Free energy of the Ising model with couplings of both signs on the body-centred cubic lattice with two types of bond

The infinite body-centred cubic lattice has a site at each integer (x,y,z). Sites that differ by (1,0,0), (0,1,0) or (0,0,1) share a bond of type 1, and those that differ by (1,1,1) share a bond of type 2. Each site has a spin + or −, and δᵢⱼ is 1 for equal spins and 0 otherwise. The Boltzmann weight has a factor (5/4)^δᵢⱼ for each bond of type 1 and (2/3)^δᵢⱼ for each bond of type 2. Up to a shift of the energy's zero, that is H = −ΣJσᵢσⱼ with βJ₁ = 0.112 and βJ₂ = −0.203. Z sums these weights on a box of N sites with free boundaries. Bound p = lim (ln Z)/N, which is −βf per site.

Bounds are rounded outwards (lower ones down, upper ones up). Gaps and percentages come from the printed numbers.

The best product state found is uniform. By Gibbs–Bogoliubov, p is at least any state's entropy plus its mean log weight, here ln 2 + (3/2) ln(5/4) + (1/2) ln(2/3), so p ≥ 0.8251.

Order the sites by z, then y, then x, and write the weight as a product of one factor W per site, which depends on that site and on a few earlier ones, its shield. Summing over the last site turns its W into a number R(shield), and so on backwards, so each site multiplies Z by between min R and max R. Moving a positive factor from some sites in one W to their translates in another leaves p unchanged, and can make R more even. Site 0 is the origin, and its shield is the first k of 1, 2, … = (−1,0,0), (0,−1,0), (0,0,−1), (−1,−1,−1), (−1,−1,0), (−1,0,−1), (0,−1,−1), (1,−1,0), (0,1,−1), (1,0,−1), (1,1,−1), (−1,1,−1), (−2,−1,0), (−1,−2,0). Shield states are listed up to reversing all spins.

With nothing moved, only the sites that interact with site 0 matter.
W = (5/4)^(δ₀₁ + δ₀₂ + δ₀₃) · (2/3)^δ₀₄, so R(++++) = 125/96 + 1 = 221/96, R(+++−) = 125/64 + 2/3 = 503/192, R(++−+) = R(+−++) = R(+−−−) = 25/24 + 5/4 = 55/24, R(++−−) = R(+−+−) = R(+−−+) = 25/16 + 5/6 = 115/48.
Hence 55/24 ≤ e^p ≤ 503/192, and 0.829 ≤ p ≤ 0.964.

At k = 6, move factors from 2,4 to 0,6; 2,5 to 0,1; 3,4 to 0,5 and 3,6 to 0,1.
W = (5/4)^(δ₀₁ + δ₀₂ + δ₀₃) · (2/3)^δ₀₄ · (16/17)^(δ₀₅ + δ₀₆ − δ₂₄ − δ₃₄) · (59/60)^(2δ₀₁ − δ₂₅ − δ₃₆). The 32 sums run from R(++−+−+) = 1.007 + 1.250 = 2.257 to R(+−−−−−) = 1.411 + 1.077 = 2.488.
Hence, rounding outwards, 2.257 ≤ e^p ≤ 2.489, and 0.814 ≤ p ≤ 0.912.

Next, arbitrary moved factors are optimized for each side separately, the lower one by a local search. The upper bound is then the Markov entropy decomposition, which replaces the entropy per site by that of a site given its shield. Gaps are relative to Δ = p − 0.8251, the gain over uniformly random states, which is 0.0389 at the midpoint of the best bounds.
k | shield states | p ≥ | p ≤ | gap/Δ | time
4 | 8 | 0.829 | 0.964 | 347% | 0.07 s
5 | 16 | 0.829 | 0.908 | 203% | 0.08 s
6 | 32 | 0.829 | 0.898 | 177% | 0.06 s
7 | 64 | 0.849 | 0.898 | 126% | 0.1 s
8 | 128 | 0.849 | 0.882 | 85% | 0.1 s
10 | 512 | 0.857 | 0.873 | 41% | 0.4 s
12 | 2,048 | 0.858 | 0.872 | 36% | 0.8 s
14 | 8,192 | 0.858 | 0.870 | 31% | 8 s

Adding (−1,−1,0) at k = 5 divides the gap by 1.7, while adding (−1,0,−1) at k = 6 removes 13% of it. The Bethe approximation, 0.8642, is not excluded by the bounds. At k = 10, the upper bound is 0.964 with nothing moved, no better with one-site factors and 0.873 with pairs, as with all factors.

The local distribution that attains the k = 14 upper bound has, uncertified, ⟨δᵢⱼ⟩ = 0.573 on type 1 and ⟨δᵢⱼ⟩ = 0.389 on type 2, against 0.500 and 0.500 in the product state. With the weight (2/3)^(δᵢⱼ) changed to w^(δᵢⱼ), w = 1/2 gives p ≤ 0.769 and w = 8/9 gives p ≤ 0.993. As p is convex in ln w, with slope ⟨δᵢⱼ⟩ on type 2, chords to p ≥ 0.858 prove 0.30 ≤ ⟨δᵢⱼ⟩ ≤ 0.47, averaged over bonds of type 2.